Electron capture from hydrogen (n = 1) into Mn²⁴⁺ (n = 15)

An electron in ℝ³ has H = −½Δ − 25/r_A − 1/r_B in atomic units, with A and B fixed R apart. In ξ = (r_A+r_B)/R and η = (r_B−r_A)/R, the level 15tσ of MnH²⁵⁺ has axial angular momentum m = 0, no node in ξ and 14 nodes in η, and 16uσ has one more in η (the names are those of the united atom). How close do their energies E come for 23 ≤ R ≤ 30?

Bounds are rounded outwards (lower ones down, upper ones up). Percentages and the tables' bounds on the gap come from the printed numbers.

A's n = 15 parabolic state with n₁ = 0, n₂ = 14 has E ≈ −25/18 − 1/R − 63/(5R²) − 4284/(25R³), and B's n = 1 state with n₂ = 0 has E ≈ −1/2 − 25/R. To order 1/R these uncertified curves meet at 24/(8/9) = 27.0, and with all their terms at 26.2. Their combinations have 14 + 0 = 14 or 15 nodes in η.

With E = −2p²/R², 2r_Ar_B(H−E) is the sum of X = −∂(ξ²−1)∂ + p²(ξ²−1) − 26Rξ on ξ > 1 and Y = −∂(1−η²)∂ + p²(1−η²) − 24Rη on |η| < 1. Both levels use X's lowest eigenvalue α, with Y's 15th or 16th β. Those never coincide, so 15tσ and 16uσ can't cross. As α + β grows with p and vanishes at a level, the level is above a trial energy exactly when α + β > 0 there. On Laguerre and Legendre series, X and Y are diagonal plus a sum of squares. Dropping the squares beyond a cut gives exact floors under α and β, and zeroing the coefficients beyond it gives ceilings.
At R = 25.89 and p = 22.19, 15tσ has α ≤ −646.26 and β ≤ 646.11, so α + β ≤ −0.15, and 16uσ has α ≥ −646.27 and β ≥ 646.39, so α + β ≥ 0.12. In Y, 492.4(1−η²) − 621.4η crests at η = −0.63 with the value 688.4, 42.3 above 15tσ's β ≈ 646.1, so the electron has to tunnel from B to A.

At 25.89, cuts at N Laguerre and L Legendre terms give:
N | L | 15tσ | 16uσ | apart by at least | time
3 | 33 | [−1.92, −1.46] | [−1.83, −1.40] | overlap | 20 ms
4 | 36 | [−1.500, −1.469] | [−1.470, −1.454] | overlap | 20 ms
4 | 39 | [−1.4729, −1.4699] | [−1.4692, −1.4674] | 0.0007 | 20 ms
4 | 42 | [−1.47067, −1.47033] | [−1.46834, −1.46798] | 0.00199 | 20 ms
5 | 42 | [−1.47039, −1.47034] | [−1.46803, −1.46798] | 0.00231 | 30 ms
5 | 46 | [−1.47036, −1.47035] | [−1.46800, −1.46799] | 0.00235 | 30 ms

From 23 to 30 the two trade places. The last column has each one's probability (uncertified) of being on B's side of the crest in Y's potential.
R | 15tσ | 16uσ | gap ≤ | on B
23 | [−1.593, −1.592] | [−1.497, −1.496] | 0.097 | 0.99, 0.02
25.7 | [−1.4766, −1.4765] | [−1.4704, −1.4703] | 0.0063 | 0.95, 0.05
25.82 | [−1.4724, −1.4723] | [−1.4692, −1.4691] | 0.0033 | 0.80, 0.20
25.89 | [−1.470353, −1.470352] | [−1.467996, −1.467995] | 0.00236 | 0.44, 0.56
25.95 | [−1.4694, −1.4693] | [−1.4663, −1.4662] | 0.0032 | 0.16, 0.84
26.1 | [−1.4681, −1.4680] | [−1.4611, −1.4610] | 0.0071 | 0.02, 0.98
30 | [−1.45, −1.44] | [−1.34, −1.33] | 0.12 | <0.01, >0.99

A table says nothing between its rows, but the product RE falls as R grows, by the virial theorem. So on a stretch [x, y] the gap is at least (y × 16uσ's floor at y − x × 15tσ's ceiling at x)/y. For instance,
on [28, 30], (28×1.45 − 30×1.34)/30 ≥ 0.0133;
on [27, 28], (27×1.462 − 28×1.396)/28 ≥ 0.0137;
on [26.48, 27], (26.48×1.465 − 27×1.429)/27 ≥ 0.00778;
on [25.901, 25.922], (25.901×1.4701 − 25.922×1.4672)/25.922 ≥ 0.00170;
on [25.882, 25.901], (25.882×1.47053 − 25.901×1.46773)/25.901 ≥ 0.00172;
on [25.862, 25.882], (25.862×1.47103 − 25.882×1.46818)/25.882 ≥ 0.00171;
on [24.42, 25.22], (24.42×1.528 − 25.22×1.475)/25.22 ≥ 0.00453;
on [23, 24.42], (23×1.592 − 24.42×1.481)/24.42 ≥ 0.0184.
18 stretches prove a gap of at least 0.00150, 34 stretches (1.2 s) prove 0.00220, and 63 stretches (2.2 s) prove 0.00232. So the least gap is in [0.00232, 0.00236], which fixes it to 1.7%; its top end is 0.47% of hydrogen's n = 1 binding energy.

The slopes of the two series differ by 24/R² − 25.2/R³ − 514/R⁴ = 0.0332 at R = 25.9. With that, Landau–Zener theory (no bound) gives even odds of capture in one passage at the radial speed π(0.00236)²/(2 ln 2 × 0.0332) = 0.00038.